Casimir inequalities for a spin-(1, ½, 2) Heisenberg strip with three sites, one square and one pendant spin per cell

Each cell n ∈ ℤ has spins aₙ, bₙ and cₙ of lengths 1, ½ and 2 (ħ = 1), and

H = Σₙ [aₙ·bₙ + aₙ·cₙ + cₙ·aₙ₊₂ + aₙ·aₙ₊₁].

Bound the ground-state energy per cell, e, in exact rationals by adding angular momenta.

Bounds and percentage ranges are rounded outwards (lower ends down, upper ends up), but a fraction's decimal after ≈ is rounded to the nearest. The gap and percentages come from the printed bounds.

Averaged over n, let x = ⟨aₙ·bₙ⟩, y = ⟨aₙ·cₙ + cₙ·aₙ₊₂⟩/2 and z = ⟨aₙ·aₙ₊₁⟩, so that e = x + 2y + z. A block here is two groups of spins, with one coupling inside each and one between them. The pairs in a group of total length A add up to [A(A + 1) − Σs(s + 1)]/2, and groups of lengths A ≥ B have a scalar product in [−B(A + 1), AB]. A block's lowest level, averaged over its images under the lattice's symmetries, is a linear inequality on the means, and a linear program combines these.

Single bonds give x ≥ −1, y ≥ −3 and z ≥ −2, so e ≥ −1 − 6 − 2 = −9.

Blocks of three spins:
- a₃·(c₁ + c₃) ≥ −1×(4 + 1), so y ≥ −5/2 (the last optimum had −3).
- a₂·(a₁ + a₃) ≥ −1×(2 + 1), so z ≥ −3/2 (was −2).
Then e = x + 2y + z ≥ −1 − 5 − 3/2 = −15/2 = −7.5. An optimal point is x = −1, y = −5/2, z = −3/2.

Blocks of four spins:
- a₃·(c₁ + b₃ + c₃) ≥ −1×(9/2 + 1), so x + 2y ≥ −11/2 (was −6).
- a₂·(a₁ + b₂ + a₃) ≥ −1×(5/2 + 1), so x + 2z ≥ −7/2 (was −4).
- a₃·(c₁ + a₂ + c₃) ≥ −1×(5 + 1), so 2y + z ≥ −6 (was −13/2).
Then e = (2/3)(x + 2y) + (1/3)(x + 2z) + (1/3)(2y + z) ≥ −11/3 − 7/6 − 2 = −41/6 ≈ −6.8333. An optimal point is x = −5/6, y = −7/3, z = −4/3.

Blocks of five spins:
- a₃·(c₁ + a₂ + b₃ + c₃) ≥ −1×(11/2 + 1), so x + 2y + z ≥ −13/2 (was −41/6).
Then e = (x + 2y + z) ≥ −13/2 = −6.5. An optimal point is x = −1, y = −13/6, z = −7/6. Such blocks of six gain nothing in x, y and z alone.

All two-group blocks of up to six among nine consecutive spins (ordered a₁, b₁, c₁, a₂, …), with 18 unknowns, stay at −13/2.

From above, take products of blocks in which two groups at full length are coupled to their least total spin. The projection theorem gives the moments, and a bond between blocks has their product. Periods of 1, 2 and 3 cells were searched.
- Single spins, repeated every two cells: point a₁, b₂, c₂ up and b₁, c₁, a₂ down. Then x = −1/2, y = −2 and z = −1, so e ≤ −11/2 = −5.5.
- Pairs: nothing lower was found.
- Up to five spins: nothing lower was found.

Numerically, weighted clusters of 8 spins certify e ≥ −6.408 (0.4 s for the best cluster tried), and a matrix-product state of bond dimension 32 certifies e ≤ −6.269 (2 s). The gap between the rational bounds −13/2 and −11/2 is 1.00, about 16% of |e| ≈ 6.269. By the numerical bounds, the rational lower bound's own error is 9 to 24% of that gap.

The matrix-product state has x = −0.605, y = −2.332 and z = −1.000 (uncertified).

With coupling J on the z bonds, e = x + 2y + Jz. Other blocks then matter too:
- a₃·(c₁ + a₂ + b₃ + c₃ + a₄) ≥ −1×(13/2 + 1), so x + 2y + 2z ≥ −15/2.

J | optimal x, y, z | e ≥
0 to 2 | −1, −9/4, −1 | −11/2 − J
2 to 4 | −1/2, −2, −3/2 | −9/2 − (3/2)J